How much frustration a ferromagnet on an eight-coordinated cubic net survives, J = (J₁, −1)

Spins 1/2 sit on an infinite eight-coordinated cubic net. Its 3D cell has six sites (A1 to A6), and A4(0,−1,0) is A4 shifted by (0,−1,0) cells. Each cell's 24 bonds form two symmetry classes:
class 1, J₁ > 0: A1–A2, A1–A3, A1–A4(0,−1,0), A1–A5(−1,−1,0), A2–A3, A2–A4(0,−1,−1), A2–A6(0,−1,−1), A3–A5(0,−1,0), A3–A6(1,0,0), A4–A5(−1,0,0), A4–A6, A5–A6(1,1,0) (making a connected net)
class 2, J₂ = −1: A1–A2(−1,−1,0), A1–A3(−1,0,−1), A1–A4(−1,−1,−1), A1–A5, A2–A3(0,−1,−1), A2–A4, A2–A6(1,0,−1), A3–A5(0,0,1), A3–A6(0,0,−1), A4–A5(−1,−1,−1), A4–A6(−1,0,−1), A5–A6 (making a connected net)
H = Σ J Sᵢ·Sⱼ counts each bond once, with ħ = 1. Bound J₁*, the largest J₁ at which the fully polarized state is a ground state.

Bounds are rounded outwards (lower ones down, upper ones up). Gaps come from the printed bounds.

Let p₁, p₂ average the singlet projector Π = 1/4 − S·S by class. A cell's energy exceeds the polarized state's by −12J₁p₁ + 12p₂. Three spins obey aΠ₁₂ + bΠ₂₃ ≥ Π₁₃/(1/a + 1/b) for a, b > 0, like conductances in series. The path A1–A4(−1,−1,−1)–A2(−1,−1,−1)–A6(0,−1,−2)–A3(0,−1,−1)–A2 spans a class-1 bond. Sharing each ferromagnetic coupling among that path's symmetry copies gives 1/5 to each of its five class-2 bonds. So J₁* ≥ 1/(5 × 5) = 1/25.

To test a magnon, tilt the spins by small angles proportional to u = 6, 0, −6, −6, 7, 6 on A1, A2, A3, A4, A5, A6, changing sign with each step along the third axis. A bond's Π is then proportional to (Δu)², and by class Σ(Δu)² is 2 × 1² + 4 × 6² + 4 × 12² + 2 × 13² = 1060 and 4 × 1² + 4 × 6² = 148. So J₁* ≤ 148/1060 = 37/265 < 0.140.

Each of these optimized states lies below the polarized one for J₁ over its entry, by interval arithmetic.
state | J₁* ≤
one magnon, with Bloch phases (0°, 0°, 180°) per cell | 0.139
24 unentangled spins, repeated by (1,2,2) (1,2,0) (1,0,0), with p₁ = 0.35 | 0.147
one 16-site and one 8-site cluster, repeated by (1,2,2) (1,2,0) (1,0,0), with p₁ = 0.35 | 0.144
one 16-site and one 8-site cluster joined by six 4-site gates, repeated by (1,2,2) (1,2,0) (1,0,0), with p₁ = 0.35 | 0.142
A search for compact bound states of two, three or four magnons found none that beats one magnon.

Spread the coefficients of −12J₁p₁ + 12p₂ over a cluster to make an operator W, perhaps with added terms whose weights cancel over equivalent places. If W ≥ 0, then summing its symmetry copies shows that no state lies below the polarized one, so J₁* ≥ J₁. Here is the one cluster tried:
I, a square with two of its 22 neighbours and one further site: A1, A2, A1(1,1,0), A5, A4(0,0,−1), A3(−1,0,−1), A6(−1,0,−2)
The table has the best J₁ at which a search by Newton's method certified each, to 0.001, with the number of free weights in brackets.
cluster | sites | equal weights | tuned weights | added pair terms | added four-site terms | gap relative to 0.139 | seconds
I | 7 | 0.036 | 0.039 (2) | none free | none free | 72% | 0.1

At J₁ = 0.039, number the sites of I from 1 to 7 and share out these weights evenly:
Π, class 1, total −0.468: −0.468 over 1–2, 3–4
Π, class 2, total 12: 2.4 over 1–4, 2–3; 4.8 over 1–6, 3–5; 4.8 over 5–7, 6–7
Interval Cholesky factorization proves W ≥ 0.0053 outside the polarized multiplet, where it vanishes, so J₁* ≥ 0.039.

No cluster here improves on the 0.04 found by hand. So 0.040 ≤ J₁* ≤ 0.139. No state tried beats the single magnon's 0.139, but the bounds leave room for one.